Heisenberg square-lattice fragment of five spins with a uniform cavity mode

With Pauli matrices X, Y, Z, and no cut-off on the quanta, whose energy is the unit,
H = h + a†a + gV(a + a†), g = 0.5,
h = X₁ + X₂ + X₃ + X₄ + X₅ + 0.25(X₁X₂ + Y₁Y₂ + Z₁Z₂ + X₂X₃ + Y₂Y₃ + Z₂Z₃ + X₂X₅ + Y₂Y₅ + Z₂Z₅ + X₃X₄ + Y₃Y₄ + Z₃Z₄ + X₄X₅ + Y₄Y₅ + Z₄Z₅),
V = Z₁ + Z₂ + Z₃ + Z₄ + Z₅.
Enclose the lowest energy E.

Bounds, which may include a small safety margin, are rounded outwards (lower ones down, upper ones up). Gaps come from the printed numbers.

h has the lowest level −3.991. With |A|² = A†A, dropping |a + gV|² leaves h − 0.25V² ≥ −6.398, where
V² = 5 + 2(Z₁Z₂ + Z₁Z₃ + Z₁Z₄ + Z₁Z₅ + Z₂Z₃ + Z₂Z₄ + Z₂Z₅ + Z₃Z₄ + Z₃Z₅ + Z₄Z₅).
The bound ignores the commutators
C = [h, V] = −2i(Y₁ + Y₂ + Y₃ + Y₄ + Y₅),
D = [V, C] = −4(X₁ + X₂ + X₃ + X₄ + X₅),
C†C = 20 + 8(Y₁Y₂ + Y₁Y₃ + Y₁Y₄ + Y₁Y₅ + Y₂Y₃ + Y₂Y₄ + Y₂Y₅ + Y₃Y₄ + Y₃Y₅ + Y₄Y₅).

Eigenstates have ⟨[H, Va]⟩ = ⟨(C − V)a − gV²⟩ = 0. Adding cg times this and its adjoint turns the square into |a + g(1 − c)V − gcC|², and leaves h − g²[(1 + c²)V² − c(1 − c)D + c²C†C]. Its lowest level, a lower bound on E for any c, is at least −6.318 at c = 0.03, −6.276 at 0.05, −6.215 at 0.1, −6.221 at 0.15 and −6.301 at 0.2 (near the best of eleven values tried, 10 ms in all). For c = 0.1 the operator is
h − 0.2525V² + 0.0225D − 0.0025C†C = −1.3125 + 0.91(X₁ + X₂ + X₃ + X₄ + X₅) + 0.25(X₁X₂ + X₂X₃ + X₂X₅ + X₃X₄ + X₄X₅) + 0.23(Y₁Y₂ + Y₂Y₃ + Y₂Y₅ + Y₃Y₄ + Y₄Y₅) − 0.255(Z₁Z₂ + Z₂Z₃ + Z₂Z₅ + Z₃Z₄ + Z₄Z₅) − 0.02(Y₁Y₃ + Y₁Y₄ + Y₁Y₅ + Y₂Y₄ + Y₃Y₅) − 0.505(Z₁Z₃ + Z₁Z₄ + Z₁Z₅ + Z₂Z₄ + Z₃Z₅).

The adiabatic bound works with the coordinate q = (a + a†)/2 instead. The zero-point energy of an oscillator of frequency κ gives a†a ≥ (1 − κ²)q² − (1 − κ)/2, and what is left can be minimized at each q. The lowest level of h + qV is concave in q, so it lies above its chords, and its slope is at most 5 in size. At q = 0, ±0.4, …, ±3.2 it is at least −3.991, −4.222, −5.154, −6.561, −8.184, −9.931, −11.751, −13.617, −15.514. With κ = 0.05 the worst piece is −0.831 − 4.55q + 0.9975q² − 0.475, at q ≈ 2.281, so E ≥ −6.495. A finer and wider grid gives −6.489 at κ = 0.05, and a coherent state at q = 2.3 gives E ≤ −5.999.

Ritz gives −4.239 with 1 quantum, −4.508 with 2, −5.163 with 4, −5.861 with 8 and −6.03847 with 16. From below, E ≥ x if every 32×32 pivot Fₙ = h + n − x − (n + 1)g²VFₙ₊₁⁻¹V is positive, where a completed square shows Fₙ ≥ n/2 for large n. With that and Ritz at 38 quanta, E is in [−6.0389306, −6.0389304] (0.1 s). Relative to the shift from h's level (≈ 2.05) the gaps are 18% (square), 8.6% (commutator) and 22% (adiabatic).

uncertified means | h | V² | D | C†C
lowest level at c = 0 | −1.78 | 18.48 | 12.11 | 8.96
at c = 0.1 | −1.39 | 19.93 | 10.57 | 11.00
Ritz state, with ⟨a†a⟩ ≈ 5.1 | −0.83 | 21.42 | 8.34 | 19.94

As g varies, with the lower bounds on the left:
g | square | commutator (c) | adiabatic (κ) | E | coherent state
0.125 | −4.039 | −4.018 (0.2) | −4.021 (0.94) | [−4.007, −4.006] | −3.990
0.25 | −4.191 | −4.105 (0.25) | −4.141 (0.7) | [−4.060, −4.059] | −3.990
0.375 | −4.778 | −4.484 (0.25) | −4.510 (0.15) | [−4.240, −4.239] | −4.043
0.5 | −6.398 | −6.215 (0.1) | −6.489 (0.05) | [−6.039, −6.038] | −5.999
0.75 | −13.378 | −13.322 (0.05) | −13.758 (0) | [−13.265, −13.264] | −13.253
1 | −24.064 | −24.034 (0.02) | −24.501 (0) | [−24.003, −24.002] | −23.999